Rydberg blockade on a 36-site patch of the honeycomb lattice, at detuning Δ = −1

36 atoms sit on a triangular grid of spacing 1 (dots are empty):
   .   1   .   2   3   .   .
 .   .   4   5   .   6   .
   .   7   .   8   9   .   .
 .   .  10  11   .  12  13
  14  15   .  16  17   .  18
19   .  20  21   .  22  23
  24  25   .  26  27   .   .
 .   .  28  29   .  30   .
   .  31   .  32  33   .   .
 .   .  34  35   .  36   .
A radius of 1.3 blockades 45 pairs. No such pair may be doubly excited. In units of half the Rabi frequency, H = −Σ σˣᵢ − Δk on the allowed configurations, where k counts excited atoms and Δ = −1. Bound the lowest energy E₀.

Bounds, including those on Hψ/ψ, ⟨k⟩ and the cliques' levels, are rounded outwards (lower ones down, upper ones up). Widths come from the printed bounds.

Keeping the blockade only inside the cliques {1,4}, {2,3}, {5,8}, {6,9}, {7,10}, {11,16}, {12,17}, {13,18}, {14,15}, {19,24}, {20,25}, {21,26}, {22,23}, {27,30}, {28,29}, {31,34}, {32,35}, {33,36} enlarges the space, which can only lower the energy. Each clique is then a superatom whose drive grows as √size, with lowest level −(−1 + √(1 + 4×2))/2 = −1, so E₀ ≥ −18×1 = −18. Keeping it inside the larger parts {1…18} and {19…36}, with 5511 and 5511 states, certified diagonalization gives E₀ ≥ −7.924 − 7.924 = −15.848.

Off-diagonal elements are ≤ 0, so E₀ ≥ min Hψ/ψ for any ψ > 0 (Barta). The N(k) configurations with k excitations leave at most F(k) atoms free to be excited. Take ψ = 0.5ᵏ. Then Hψ/ψ (last column) is lowest for an excited set that leaves the most free:
k | N | F | −k/0.5 + k − 0.5F ≥
0 | 1 | 36 | −18
1 | 36 | 34 | −18
2 | 585 | 32 | −18
3 | 5684 | 30 | −18
4 | 36,874 | 28 | −18
5 | 168,926 | 25 | −17.5
6 | 563,746 | 23 | −17.5
7 | 1,393,964 | 21 | −17.5
8 | 2,573,679 | 19 | −17.5
9 | 3,551,332 | 18 | −18
10 | 3,645,705 | 16 | −18
11 | 2,758,536 | 14 | −18
12 | 1,517,347 | 11 | −17.5
13 | 595,508 | 9 | −17.5
14 | 162,637 | 7 | −17.5
15 | 29,846 | 5 | −17.5
16 | 3485 | 4 | −18
17 | 234 | 2 | −18
18 | 7 | 0 | −18
So this ψ gives E₀ ≥ −18.00. From above, ψ = 0.45ᵏ weights the rows by N×0.2025ᵏ, mostly k = 1 (2.7%), k = 2 (9.0%), k = 3 (17.7%), k = 4 (23.2%), k = 5 (21.5%), k = 6 (14.6%), k = 7 (7.3%) and k = 8 (2.7%). The unrounded weights give ⟨k⟩ ≥ 4.430, so E₀ ≤ −(−1 + 2/0.45)⟨k⟩ ≤ −15.25.

Now let ψ be any function of k. Barta gives E₀ ≥ −17.68 if every ratio r(k) = ψ(k+1)/ψ(k) has F(k)r(k) ≤ 17.68 + k − k/r(k−1). Rounding each down:
  r(0) = 17.68/36 → 0.4911
  r(1) = (17.68 + 1 − 1/0.4911)/34 → 0.4895
  r(2) = (17.68 + 2 − 2/0.4895)/32 → 0.4873
  r(3) = (17.68 + 3 − 3/0.4873)/30 → 0.4841
  then 0.4791, 0.4897, 0.4968, 0.5042, 0.5164, 0.5139, 0.5138, 0.5193, 0.5974, 0.991, 2.5075, 5.3395, 7.6708, 16.2319
and finally 17.68 + 18 − 18/16.2319 ≈ 35 ≥ 0. This is a tridiagonal eigenproblem with squared off-diagonals (k+1)F(k) = 36, 68, 96, 120, 140, 150, 161, 168, 171, 180, 176, 168, 143, 126, 105, 80, 68, 36. Rayleigh's upper bound replaces F(k) by its mean (k+1)N(k+1)/N(k), giving 36, 65.0, 87.4, 104, 115, 120, 121, 118, 112, 103, 91.6, 79.2, 66.3, 53.5, 41.3, 29.9, 19.4, 9.69.

Barta's and Rayleigh's bounds, each optimized separately, with parameters counted after symmetry and widths relative to the 15.26 that driving provably gains:
  ψ(k), from the two tridiagonal eigenvalues (18 parameters): [−17.68, −15.26], 16%
The larger parts do better from below, and narrow that to [−15.848, −15.26], 3.9%.

Elsewhere ψ(k) gives [−8.09, −7.62] at Δ = −4, [−25.11, −20.60] at Δ = 0, [−48.22, −41.14] at Δ = 2 and [−361.80, −360.48] at Δ = 20. For large Δ the ends approach −18Δ − 36/Δ and −18Δ − 9.69/Δ.